Anticommutation bounds for the Kitaev–Ising model on an 8-site fragment of the honeycomb lattice

With Pauli matrices X, Y, Z on 8 sites, H is the sum of
ZᵢZⱼ − 2XᵢXⱼ on i–j = 1–2, 4–6, 5–7
ZᵢZⱼ − 2YᵢYⱼ on i–j = 1–4, 3–5, 6–8
−ZᵢZⱼ on i–j = 3–4, 7–8
Bound its lowest eigenvalue E₀.

Bounds, including those on the stars' eigenvalues, are rounded outwards (lower ones down, upper ones up). Percentages come from the printed bounds.

The 14 terms alone give E₀ ≥ −8×1 − 6×2 = −20. If strings P anticommute in pairs, (Σ cP)² = Σ c². Split H into such groups, and add up their minima:
  Z₁Z₂ ≥ −1
  −2X₁X₂ + Z₁Z₄ ≥ −√5
  Z₄Z₆ − 2Y₆Y₈ ≥ −√5
  −2X₄X₆ − 2Y₁Y₄ − Z₃Z₄ ≥ −3
  Z₅Z₇ − 2Y₃Y₅ ≥ −√5
  −2X₅X₇ + Z₃Z₅ ≥ −√5
  Z₆Z₈ ≥ −1
  −Z₇Z₈ ≥ −1
So E₀ ≥ −3×1 − 4×√5 − 3 ≥ −14.945.

Halving some terms between two groups does better:
  Z₁Z₂ − Y₁Y₄ ≥ −√2
  −2X₁X₂ + Z₁Z₄ ≥ −√5
  Z₄Z₆ − Y₆Y₈ ≥ −√2
  −X₄X₆ − Y₁Y₄ − Z₃Z₄ ≥ −√3
  −X₄X₆ + Z₆Z₈ ≥ −√2
  Z₅Z₇ − Y₃Y₅ ≥ −√2
  −X₅X₇ + Z₃Z₅ ≥ −√2
  −X₅X₇ − Y₃Y₅ ≥ −√2
  −Y₆Y₈ − Z₇Z₈ ≥ −√2
So E₀ ≥ −7×√2 − √5 − √3 ≥ −13.868.

Or split H into stars, each with half of each of one site's bonds. Their lowest eigenvalues are at least −2.001 for {1,5,6}, −1.5 for {2}, −1.619 for {3,7,8} and −2.233 for {4}, so E₀ ≥ −14.593.

From above, take a stabilizer state with X₁X₂ = X₄X₆ = Y₃Y₅ = Z₇Z₈ = +1 and Z₁Z₂ = Z₄Z₆ = Z₃Z₅ = −1. The other 7 terms average 0, as each anticommutes with one of these (Z₅Z₇ with Y₃Y₅, X₅X₇ with Z₃Z₅, Z₁Z₄ with X₁X₂, Y₁Y₄ with Z₁Z₂, Z₆Z₈ with X₄X₆, Y₆Y₈ with Z₄Z₆, Z₃Z₄ with X₄X₆). So E₀ ≤ −3×2 − 4×1 = −10.

Diagonalization certifies −12.68550 ≤ E₀ ≤ −12.68549. Relative to that upper bound, the groups are 9.3% off, the stars 15% and the stabilizer state 21%. A moment bound minimizes ⟨H⟩ requiring only ⟨O†O⟩ ≥ 0, for O in the span of 1 and:
  the 24 single Paulis (54 moments after symmetry): no gain over −20
  the 14 terms, knowing only which anticommute (Lovász): E₀ ≥ −13.811, 8.9% off
  the terms, with their true products (88 moments): E₀ ≥ −13.811, 8.9% off
  + all strings on a site or bond (283 moments): E₀ ≥ −12.874, 1.5% off
  + products of touching terms (436 moments, 0.1 s): E₀ ≥ −12.724, 0.30% off
  + products of any two terms (854 moments, 0.8 s): E₀ ≥ −12.68555, <0.001% off

Uncertified means of each type of term:
term | Lovász | last relaxation | a ground state
ZZ on 1–2, 4–6, 5–7 | −0.744 | −0.763 | −0.763
XX | 0.727 | 0.650 | 0.650
ZZ on 1–4, 3–5, 6–8 | −0.676 | −0.660 | −0.660
YY | 0.661 | 0.560 | 0.560
ZZ on 3–4, 7–8 | 0.613 | 0.579 | 0.579